A one-dimensional cluster A₂BC with contact forces

The real line holds two bosons A of mass 1, one particle B of mass 2 and one particle C of mass 1. H = Σpᵢ²/2mᵢ + Σgᵢⱼδ(xᵢ − xⱼ) over six pairs (ħ = 1), where g(AA) = 1, g(AB) = −1, g(AC) = −4 and g(BC) = 1. Is A₂BC stable, and where is the bottom E of its spectrum?

Decimal bounds, including those on the margin of stability, are rounded outwards (lower ones down, upper ones up). Percentages come from the printed bounds.

A pair of reduced mass μ has the cusp exp(−κ|x|), with κ = −μg: κ(AA) = −1 × 1/2 = −1/2, κ(AB) = 1 × 2/3 = 2/3, κ(AC) = 4 × 1/2 = 2 and κ(BC) = −1 × 2/3 = −2/3. So AB is bound at −½ × 2/3 × 1 = −1/3 and AC is bound at −½ × 2 × 4 = −4.

Hall–Post: the internal kinetic energy is the sum of the pairs' relative ones with weights (mᵢ + mⱼ)/5, and each weight divides that pair's energy. Dropping the AA and BC repulsion leaves E ≥ −2 × (1/3)/(3/5) − 2 × 4/(2/5) = −190/9 ≥ −21.1112.

Barta: E is at least the least Hψ/ψ of any positive ψ. The product ψ of the six cusps cancels every δ, and decays in each gap at the rate a = Σκ of the pairs spanning it. With vᵢ = −∂ᵢ ln ψ/mᵢ, the six orderings up to reflection have
ordering | a | v | Hψ/ψ = −Σ½mv² | probability
AABC | 13/6, 16/3, 10/3 | −13/6, −19/6, 1, 10/3 | −169/72 − 361/72 − 1 − 50/9 = −167/12 | 39/1730
AACB | 13/6, 16/3, 2/3 | −13/6, −19/6, 14/3, 1/3 | −169/72 − 361/72 − 98/9 − 1/9 = −661/36 | 39/346
ABAC | 13/6, 3/2, 10/3 | −13/6, 1/3, −11/6, 10/3 | −169/72 − 1/9 − 121/72 − 50/9 = −349/36 | 208/2595
ABCA | 13/6, 3/2, 13/6 | −13/6, 1/3, −2/3, 13/6 | −169/72 − 1/9 − 2/9 − 169/72 = −181/36 | 64/519
ACAB | 13/6, 3/2, 2/3 | −13/6, 2/3, 5/6, 1/3 | −169/72 − 2/9 − 25/72 − 1/9 = −109/36 | 208/519
BAAC | 2/3, 3/2, 10/3 | −1/3, −5/6, −11/6, 10/3 | −1/9 − 25/72 − 121/72 − 50/9 = −277/36 | 676/2595
The least value, in AACB, proves E ≥ −661/36 ≥ −18.3612. The probabilities go as 1/Πa, and averaging gives E ≤ −43585/6228 ≤ −6.9982.

The v need not be a gradient. Squaring ∂ᵢ + mᵢvᵢ proves E ≥ −max Σ½mv² whenever the separation speeds of two neighbours, before and after their exchange, add up to at least −2g: −2 for AA, 2 for AB, 8 for AC and −2 for BC. The optimum rounds to this, with v reversed and negated in mirror images.
ordering | v | Σ½mv²
AABC | −1.65, −2.65, 1.11, 2.08 | 8.2678
AACB | −1.24, −2.24, 3.14, 0.17 | 8.2363
ABAC | −2.01, 0.21, −1.55, 3.15 | 8.22665
ABCA | −2.92, 0.4, −0.6, 2.7 | 8.2482
ACAB | −3.24, −0.5, 2.12, 0.8 | 8.261
BAAC | −0.52, −0.74, −1.74, 3.52 | 8.2532
In AACB, for instance, AA has 2 × (−1) = −2, AC has 5.38 + 2.62 = 8 with ACAB and CB has −2.97 + 0.97 = −2 with AABC. Hence E ≥ −8.2678.

For an upper bound, let the rate in a gap depend freely on the two groups that it separates: a = 2.5 for A–ABC, 1 for B–A₂C, 3.5 for C–A₂B, 4.7 for A₂–BC and 2.3 for AB–AC.
ordering | probability, rounded to sum to 1 | v | Σ½mv² | contacts Σga
AABC | 0.0462 | −2.5, −2.2, 0.6, 3.5 | 12.03 | 2.5 − 4.7 + 3.5 = 1.3
AACB | 0.1616 | −2.5, −2.2, 3.7, 0.5 | 12.64 | 2.5 − 18.8 + 1 = −15.3
ABAC | 0.0943 | −2.5, 0.1, −1.2, 3.5 | 9.980 | −2.5 − 2.3 − 14 = −18.8
ABCA | 0.1320 | −2.5, 0.1, −0.2, 2.5 | 6.280 | −2.5 + 2.3 − 10 = −10.2
ACAB | 0.3301 | −2.5, 0.2, 1.3, 0.5 | 4.240 | −10 − 9.2 − 1 = −20.2
BAAC | 0.2358 | −0.5, −1.3, −1.2, 3.5 | 7.940 | −1 + 2.3 − 14 = −12.7
The unrounded entries give E ≤ −7.5551, and sums of 3, 8 and 24 such functions, with identical particles told apart and then symmetrized, give −7.6203, −7.7222 and −7.7713 (1.2 s).

Against E ≤ −7.7713, relative gaps are 172% for Hall–Post, 136% for Barta and 6.1% for the unrounded v, whose bound is −8.2477 (10 ms). Dropping the AA repulsion lowers that to −9.205. Dropping the BC repulsion lowers that to −8.948. Uncertified, the optimum's multipliers (and the trial state) give probability 0.239 (0.307) to ACAB, 0.220 (0.211) to BAAC and 0.256 (0.190) to AACB, the trial state's three likeliest orderings, while ⟨δ⟩ is 0.78 (0.98) for AA, 0.79 (0.80) for AB, 2.02 (1.94) for AC and 0.45 (0.61) for BC.

The same bound on the fragments gives thresholds of at least −7.6951 for B + A₂C, −13/3 for AB + AC, at least −4.1048 for A + ABC, at least −0.5359 for C + A₂B and 0 for A₂ + BC. So A₂BC is stable, by at least 0.0762, or about 0.98% of |E|.